Lower bounds from spin-reflection positivity for a 16-site piece of the square lattice in the attractive Hubbard model

The sites, with one orbital each, lie on a square grid:

 1   2       3   4
 5   6   7   8   9
10  11  12  13  14
    15  16

The 22 nearest-neighbour bonds are 1–2, 3–4, 5–6–7–8–9, 10–11–12–13–14, 15–16, 1–5, 2–6, 3–8, 4–9, 5–10, 6–11, 7–12, 8–13, 9–14, 11–15 and 12–16. The Hamiltonian is H = −Σ tᵢⱼhᵢⱼ + U Σ nᵢ↑nᵢ↓, where hᵢⱼ = Σσ (c†ᵢσ cⱼσ + h.c.) hops along a bond. The hopping tᵢⱼ is −0.2 on the diagonals 1–6, 2–5, 2–7, 3–7, 3–9, 4–8, 5–11, 6–10, 6–12, 7–11, 7–13, 8–12, 8–14, 9–13, 10–15, 11–16, 12–15 and 13–16, and 1 on the other bonds, with U = −4.

E(N) is the lowest energy of this finite lattice model with N electrons. We certify E(4) and its even neighbours.

Bounds are rounded outwards (lower ones down, upper ones up), unless marked ≈. Differences and percentages come from the printed numbers, and errors marked < are rounded up.

Every multiplet of 4 electrons has a state with two of each spin. Its amplitudes form a 120×120 matrix W, indexed by the up and down occupations a and b. H acts as L(W) = TW + WT + D∘W, where T is the one-body operator for two spinless fermions, ∘ multiplies entries and D(a, b) = −4a·b. So D is minus a Gram matrix.

Replacing a Hermitian W by |W| can't raise that term and changes no other, so some lowest state has W₀ ⪰ 0 (Lieb). If W ≻ 0 and L(W) ⪰ eW, then E(4) tr(W₀W) = tr(W₀L(W)) ≥ e tr(W₀W). This matrix form of Barta's bound needs only 120×120 factorizations for 14,400 amplitudes. The one-electron levels are −2.569, −2.159, −1.772, −1.218, −1.097, −0.902, −0.709, −0.496, −0.285, 0.153, 0.645, 0.963, 1.194, 1.981, 2.736 and 3.536. W = 1 has L(W) = 2T − 8, so the lowest two give e ≈ 2×(−4.728) − 8 = −17.456. The best determinant found gives −11.56362 and a converged Lanczos vector −12.44365. Errors below are measured from the latter, as shares of the correlation energy between the two, 0.88003.

The matrix exp(−βT) is a number-projected BCS state, and multiplying its entries by exp(−gD), a Gutzwiller factor, keeps it positive. With tr W² = 1 and δ = 10⁻⁷ added to the diagonal, the largest e and the Rayleigh quotient bracket E(4) (a dash is below −100):

β | g = 0 | g = 0.05 | g = 0.1 | g = 0.2 | g = 0.3
0.3 | [−14.0, −11.4] | [−14.4, −11.1] | [−14.8, −10.8] | [−15.4, −10.1] | [−16.0, −9.5]
0.5 | [−43, −11.79] | [−13.9, −11.79] | [−13.8, −11.60] | [−14.5, −10.9] | [−15.2, −10.1]
0.7 | [–, −11.79] | [−21.8, −11.99] | [−13.14, −11.97] | [−13.9, −11.44] | [−14.6, −10.6]
1.5 | [–, −11.3] | [−35, −11.79] | [−18.9, −12.10] | [−14.0, −12.12] | [−13.6, −11.52]
3 | [–, −10.9] | [−43, −11.3] | [−26, −11.74] | [−17.9, −12.06] | [−16.0, −11.74]
10 | [–, −10.7] | [−65, −11.1] | [−43, −11.52] | [−30, −11.89] | [−25, −11.69]

The best lower bound here, at β = 0.7 and g = 0.1, errs by 79%, and the best upper bound, at β = 1.5 and g = 0.2, by 37%. Lanczos vectors grown from W = 1 needn't be positive, so δ is tuned for their lower bounds.

steps | least eigenvalue of W | δ | E(4) ≥ | error | E(4) ≤ | error
4 | −0.02 | 0.1 | −14.12 | 190% | −11.826 | 70%
8 | −0.005 | 0.1 | −13.87 | 162% | −12.353 | 10%
12 | −0.003 | 0.03 | −14.14 | 193% | −12.429 | 1.7%
16 | −10⁻⁴ | 0.003 | −12.87 | 48% | −12.4408 | 0.32%
24 | 3×10⁻⁴ | 0.001 | −12.76 | 36% | −12.44353 | 0.014%
32 | 4×10⁻⁴ | 10⁻⁴ | −12.483 | 4.5% | −12.44365 | <0.002%

After 93 Lanczos steps, W's eigenvalues begin 0.749, 0.324, 0.240, 0.236 and 0.190. With δ = 10⁻⁷ it proves −12.44368 ≤ E(4) ≤ −12.44365, in 0.1 s. Other sectors go the same way.

N | size of W | free electrons | E(N) ≥ | E(N) ≤ | E(N) − E(N − 2)
2 | 16 | −5.138 | −6.3921 | −6.3920 | –
4 | 120 | −9.456 | −12.4437 | −12.4436 | [−6.0517, −6.0515]
6 | 560 | −13.000 | −18.1507 | −18.1506 | [−5.7071, −5.7069]

So at N = 4 the next pair costs 0.3444 to 0.3448 more than the last, against 0.774 for free electrons.